Vibrational levels v = 0 to 5 of ²⁷Al¹²¹Sb

The ³Π state of ²⁷Al¹²¹Sb, not rotating and with electron spin ignored, is modelled in cm⁻¹ on the whole line by

H = −1.498 d²/dx² + V, V = 16580y² + 600y³ + 600y⁴ − 300y⁵, y = 1 − e⁻ˣ < 1.

Here x = 1.4(r − 2.541) for a bond length r in Å, and the reduced mass 22.059 u gives the kinetic coefficient K = 1.498. V was fitted to CCSD(T)/def2-TZVPP energies from 2.28 to 2.92 Å (rms error 3 cm⁻¹ about its unrounded minimum) and made to keep a single well outside that range; the rounded numbers define H.

Enclose the eigenvalues E₀ < … < E₅. Could a single Morse curve have these 6 levels? All claims are about this model, not about experiment.

Bounds, including derived ones and any figure marked "at least", are rounded outwards (lower ones down, upper ones up). Unless stated otherwise, widths and differences come from the printed numbers.

A lower bound on E₅ from a trial function needs one on E₆ first. The Morse curve M = 16590(y + 0.0016)² − 6 lies under V, since V − M ≈ 5.958 − 53.09y − 10y² + 600y³ + 600y⁴ − 300y⁵ is never negative for y ≤ 1 (Sturm's theorem). Its levels, 315.7937(v + ½) − 1.498(v + ½)² − 6, are lower bounds by the min–max principle: E₀ ≥ 151.5, E₁ ≥ 464.3, E₂ ≥ 774.1, E₃ ≥ 1080.9, E₄ ≥ 1384.7, E₅ ≥ 1685.5 and E₆ ≥ 1983.3.

As trial functions take φ_v = exp(−(105.01 − v)x − 105.4e⁻ˣ) L_v^(210.02 − 2v)(210.8e⁻ˣ), with L a Laguerre polynomial. They are the eigenfunctions of a Morse curve close to 16642(y + 0.00104)², and their mean energies ε and variances σ² are rational. Kato's inequalities, ε − σ²/(β − ε) ≤ E_v ≤ ε + σ²/(ε − α) for E_(v−1) ≤ α < ε < β ≤ E_(v+1), pass each level's best bound so far to its neighbour. Going down, the first step is 1692.9126 − 17.69/(1983.3 − 1692.9126) for E₅. Going up from E₀ ≤ 157.287, the first step is 469.7890 + 7.496/312.502 for E₁.

v | ε | σ² | lower | upper
0 | 157.2865 | 3.609 | 157.274 | 157.287
1 | 469.7890 | 7.496 | 469.764 | 469.813
2 | 779.6094 | 6.856 | 779.587 | 779.632
3 | 1086.7413 | 5.743 | 1086.722 | 1086.760
4 | 1391.1778 | 8.088 | 1391.151 | 1391.205
5 | 1692.9126 | 17.69 | 1692.851 | 1692.972

Lehmann's method uses all functions at once: if (H − λ)(H − 1983.3) is negative on a j-dimensional space, at least j levels lie between λ and 1983.3, and as at most 6 lie below that, E_(6−j) > λ. Take exp(−(100.01 + k)x − 105.4e⁻ˣ) for k = 0, …, N − 1, which span φ₀ to φ₅ at N = 6. With Ritz values from above, the widths, in parts per million of the fundamental (312.5 cm⁻¹), are as follows. The first row is the table above, and the others are taken before rounding. Only the first row's time includes optimizing the exponents.

functions | E₀ | E₁ | E₂ | E₃ | E₄ | E₅ | time
one each | 42 | 160 | 140 | 120 | 170 | 390 | 600 ms
N = 6 | <0.001 | 0.0037 | 0.62 | 13 | 34 | 160 | 9 ms
N = 10 | <0.001 | <0.001 | <0.001 | <0.001 | 0.0022 | 0.40 | 9 ms
N = 14 | <0.001 | <0.001 | <0.001 | <0.001 | <0.001 | <0.001 | 20 ms

For v = 2 and 3, ε is provably below E_v (by up to 0.0032), so the mean alone would have been a false upper bound. The best of these enclosures for ²⁷Al¹²¹Sb, rounded outwards, are:

v | E_v | E_v − 2E_(v−1) + E_(v−2)
0 | [157.27551, 157.27552] | –
1 | [469.78827, 469.78828] | –
2 | [779.61264, 779.61265] | [−2.68841, −2.68837]
3 | [1086.74191, 1086.74192] | [−2.69512, −2.69508]
4 | [1391.16948, 1391.16949] | [−2.70172, −2.70168]
5 | [1692.88888, 1692.88889] | [−2.70819, −2.70815]

A Morse spectrum has equal second differences, so these levels are not one. Extrapolating it from the lowest three gives 10E₂ − 15E₁ + 6E₀ for v = 5. That lies in [1692.95526, 1692.95557], and is too high by at least 0.066 cm⁻¹.

Gaps and ratios use the printed bounds unless stated. Intermediate decimals and uncertified values are each rounded from full precision.